Necessary and sufficient conditions for the well e^(−r) + e^(−2r) to bind

In the continuum in three dimensions, H = −∇² − g v(r) (ħ = 1, mass ½), with v(r) = e^(−r) + e^(−2r). For angular momenta ℓ = 0, 1, 2, 3, 5, 6 and 8, bound the coupling at which the first bound state appears.

Bounds and their coefficients are rounded outwards (lower bounds down, sufficient couplings up). The table of lower bounds and the errors come from the printed numbers.

With t = ln r and λ = ℓ + ½, a sector binds exactly when some w(t), which stands for √r times the radial function, has ∫(w′² + λ²w²) dt < g∫q w² dt, where q = r²v. Hölder's inequality and the sharp Sobolev inequality on the line then require g^p I(p) ≥ C(2λ)^(2p−1), with I(p) = ∫q^p dt and C = p^p Γ(p)²/((p − 1)^(p−1) Γ(2p)) (Glaser–Martin–Grosse–Thirring). p = 1 is Bargmann's condition.

I(1) = ∫ [r e^(−r) + r e^(−2r)] dr = 1 + 1/4 = 5/4 = 1.25, so g ≥ 8λ/5
I(5/4) = ∫ r^(3/2) (e^(−r) + e^(−2r))^(5/4) dr ≈ 0.989563, so g ≥ 2.6002λ^(6/5)
I(3/2) = ∫ r²(e^(−r) + e^(−2r))^(3/2) dr ≈ 0.800933, so g ≥ 2.9610λ^(4/3)
I(2) = ∫ [r³e^(−2r) + 2r³e^(−3r) + r³e^(−4r)] dr = 3/8 + 4/27 + 3/128 = 1889/3456 ≈ 0.546586, so g ≥ 3.1237λ^(3/2)
I(3) = ∫ [r⁵e^(−3r) + 3r⁵e^(−4r) + 3r⁵e^(−5r) + r⁵e^(−6r)] dr = 40/243 + 45/512 + 72/3125 + 5/1944 ≈ 0.278112, so g ≥ 2.9582λ^(5/3)
I(4) = ∫ [r⁷e^(−4r) + 4r⁷e^(−5r) + 6r⁷e^(−6r) + 4r⁷e^(−7r) + r⁷e^(−8r)] dr = 315/4096 + 4032/78125 + 35/1944 + 2880/823543 + 315/1048576 ≈ 0.150316, so g ≥ 2.7557λ^(7/4)
I(6) = ∫ [r¹¹e^(−6r) + 6r¹¹e^(−7r) + 15r¹¹e^(−8r) + 20r¹¹e^(−9r) + 15r¹¹e^(−10r) + 6r¹¹e^(−11r) + r¹¹e^(−12r)] dr ≈ 0.0478601, so g ≥ 2.4761λ^(11/6)
p → ∞ is Hardy's bound. q peaks at r ≈ 1.74, where dq/dr = −r(r − 2)e^(−r) − 2r(r − 1)e^(−2r) vanishes, and q ≤ 0.62468 gives g ≥ 1.6008λ².

The resulting lower bounds on g are:
ℓ | p = 1 | 5/4 | 3/2 | 2 | 3 | 4 | 6 | ∞
0 | 0.800 | 1.131 | 1.1750 | 1.104 | 0.931 | 0.819 | 0.694 | 0.400
1 | 2.40 | 4.22 | 5.08 | 5.73 | 5.814 | 5.60 | 5.20 | 3.60
2 | 4.00 | 7.80 | 10.0 | 12.3 | 13.62 | 13.697 | 13.28 | 10.0
3 | 5.60 | 11.6 | 15.7 | 20.4 | 23.86 | 24.68 | 24.61 | 19.6
5 | 8.80 | 20.1 | 28.7 | 40.2 | 50.6 | 54.4 | 56.37 | 48.4
6 | 10.4 | 24.5 | 35.9 | 51.7 | 66.9 | 72.9 | 76.57 | 67.6
8 | 13.6 | 33.9 | 51.3 | 77.4 | 104 | 116 | 125.2 | 115

As v never rises, the s wave also needs √g ∫√v dr ≥ π/2 (Calogero–Cohn), and ∫√v dr ≈ 2.29559 gives g ≥ 0.46. Martin's s-wave condition is g² ∫v dr ∫r²v dr ≥ 1. Here ∫v dr = 1 + 1/2 = 3/2 = 1.5 and ∫r²v dr = 2 + 1/4 = 9/4 = 2.25, so g ≥ 0.54.

Any trial w gives a sufficient coupling, the left side's integral over the right's. Calogero's has a kink at r = R, and the Sobolev optimizers are smooth.
ℓ = 0: √min(r/R, R/r) with R = 1.6 gives 1/0.72334, or 1.39. √sech(ln(r/1.5)) gives (3π/8)/0.996547, or 1.1822.
ℓ = 1: min(r/R, R/r)^(3/2) with R = 1.7 gives 3/0.36381, or 8.25. sech²(3 ln(r/1.6)/4) gives (24/5)/0.809919, or 5.927.
ℓ = 2: min(r/R, R/r)^(5/2) with R = 1.7 gives 5/0.23597, or 21.2. sech³(5 ln(r/1.6)/6) gives (64/7)/0.663449, or 13.781.
ℓ = 3: min(r/R, R/r)^(7/2) with R = 1.7 gives 7/0.17304, or 40.5. sech³(7 ln(r/1.7)/6) gives (64/5)/0.514166, or 24.895.
ℓ = 5: min(r/R, R/r)^(11/2) with R = 1.7 gives 11/0.11208, or 98.2. sech⁵(11 ln(r/1.7)/10) gives (512/21)/0.430724, or 56.605.
ℓ = 6: min(r/R, R/r)^(13/2) with R = 1.7 gives 13/0.095181, or 136.6. sech⁸(13 ln(r/1.7)/16) gives (32768/935)/0.453627, or 77.258.
ℓ = 8: min(r/R, R/r)^(17/2) with R = 1.8 gives 17/0.073008, or 233. sech⁸(17 ln(r/1.7)/16) gives (32768/715)/0.357535, or 128.19.

A validated node count gives the true thresholds, and relative errors are measured from the middle of its interval. The table has them for the better upper bound and for the best finite p above. Its last columns share out the latter's loss, unless that is negligible, between the two inequalities, in the true state (uncertified).
ℓ | between | upper bound's error | p | its error | Hölder's share | Sobolev's
0 | 1.18111 and 1.18112 | 0.092% | 3/2 | 0.52% | 86% | 14%
1 | 5.8801 and 5.8802 | 0.80% | 3 | 1.1% | 64% | 36%
2 | 13.7473 and 13.7474 | 0.24% | 4 | 0.37% | 64% | 36%
3 | 24.8039 and 24.8040 | 0.37% | 4 | 0.50% | 59% | 41%
5 | 56.5090 and 56.5091 | 0.17% | 6 | 0.25% | 58% | 42%
6 | 77.1612 and 77.1613 | 0.13% | 6 | 0.77% | 54% | 46%
8 | 128.068 and 128.069 | 0.095% | 6 | 2.2% | 52% | 48%